Gap of a frustration-free condensate with 3 modes

N bosons with annihilators a, b, c have the Hamiltonian H/N, where H = 3B₁†B₁ + B₂†B₂ + B₃†B₃ + 3B₄†B₄ + 2B₅†B₅ + 2B₆†B₆ and
B₁ = a² − ac
B₂ = a² − b²
B₃ = ab − bc
B₄ = ab − c²
B₅ = ac − b²
B₆ = ac − bc
Bound the least nonzero level Δ as N → ∞.

All bounds are rounded outwards (lower ones down, upper ones up). The percentage width comes from the printed bounds.

H is a sum of positive terms hᵢⱼ, one for each pair of particles. On monomials in the creation operators it acts by differentiation, and is an integer matrix. Two particles: H = [[8,0,−3,−2,0,0], [0,4,0,0,−1,−6], [−6,0,7,−4,−2,0], [−2,0,−2,6,0,0], [0,−1,−2,0,3,0], [0,−3,0,0,0,6]] on a²,ab,ac,b²,bc,c². So a pair term has norm at most 12.027.

Upper bounds. A condensate φ on which every B vanishes has zero energy. Move one boson to an eigenvector of the weighted sum of ∇B∇Bᵀ/|φ|². That state is an eigenstate of H/N up to an error of order 1/√N, so each nonzero eigenvalue x is at least Δ. For example, by amplitudes a:b:c,
1:1:1 has [[15,−7,−8], [−7,17,−10], [−8,−10,18]]/3, x(3x² − 50x + 206) = 0, so Δ ≤ (25 − √7)/3 ≤ 7.45142.

Lower bounds. H² sums products of pair terms that coincide (≥ 0), share one particle (T) or are disjoint (R ≥ 0). If T + tR ≥ κH for n particles and some fixed t, averaging over the n-subsets of N particles gives T + tR(n − 3)/(N − 3) ≥ κH(N − 2)/(n − 2). For large N the left side is at most H², so Δ ≥ κ/(n − 2). For n = 3, κ is the least generalized eigenvalue away from the zero mode. On the class of connected states on which H acts:
a³,a²b,a²c,ab²,abc,ac²,b³,b²c,bc²,c³: H = [[24,0,−6,−2,0,0,0,0,0,0], [0,16,0,0,−4,−6,−6,0,0,0], [−18,0,22,−4,−2,−6,0,−2,0,0], [−6,0,−4,14,0,0,0,−2,−6,0], [0,−8,−4,0,14,0,−12,−4,−2,−18], [0,−6,−6,0,0,20,0,−4,−4,0], [0,−2,0,0,−2,0,18,0,0,0], [0,0,−2,−2,−2,−4,0,12,0,0], [0,0,0,−6,−1,−4,0,0,12,0], [0,0,0,0,−3,0,0,0,0,18]], T = [[438,0,−186,−36,6,36,0,16,12,0], [0,180,48,0,−60,−156,−108,28,32,72], [−558,48,412,−64,−48,−162,24,−12,40,36], [−108,0,−64,146,12,56,0,−30,−96,0], [36,−120,−96,24,196,86,−216,−56,−38,−396], [108,−156,−162,56,43,292,36,−76,−88,0], [0,−36,8,0,−36,12,216,0,4,36], [48,28,−12,−30,−28,−76,0,100,18,36], [36,32,40,−96,−19,−88,12,18,116,0], [0,24,12,0,−66,0,36,12,0,216]], κ = 1.017
So Δ ≥ 1.01.

Lower bounds on Δ as n grows. Knabe's version uses only the n-particle gap ε and the pair term's norm, and the other columns are κ/(n − 2):
n | largest matrix | gap ε of H ≥ | Knabe (ε − 12.027)/(n − 2) | t = 0 | t = 1 | t = 100 | seconds
3 | 10 | 5.699 | none | 1.01 | 1.01 | 1.01 | 0.02
4 | 15 | 14.54 | 1.2565 | 2.12 | 4.33 | 7.436 | 0.03
5 | 21 | 26.63 | 4.86 | 3.11 | 6.69 | 7.4438 | 0.03
7 | 36 | 43.94 | 6.3826 | 4.39 | 7.15 | 7.4476 | 0.03
10 | 66 | 66.37 | 6.79 | 5.12 | 7.27 | 7.4492 | 0.04
15 | 136 | 103.6 | 7.04 | 5.61 | 7.34 | 7.4501 | 0.09
25 | 351 | 178.2 | 7.22 | 5.96 | 7.392 | 7.45071 | 0.6

So 7.45071 ≤ Δ ≤ 7.45142, a width of 0.0095% of the upper bound. A worst state (uncertified) at n = 25, t = 100 has mean composition 35:33:32%, against 33:33:33% (100% in all before rounding) for the best condensate above.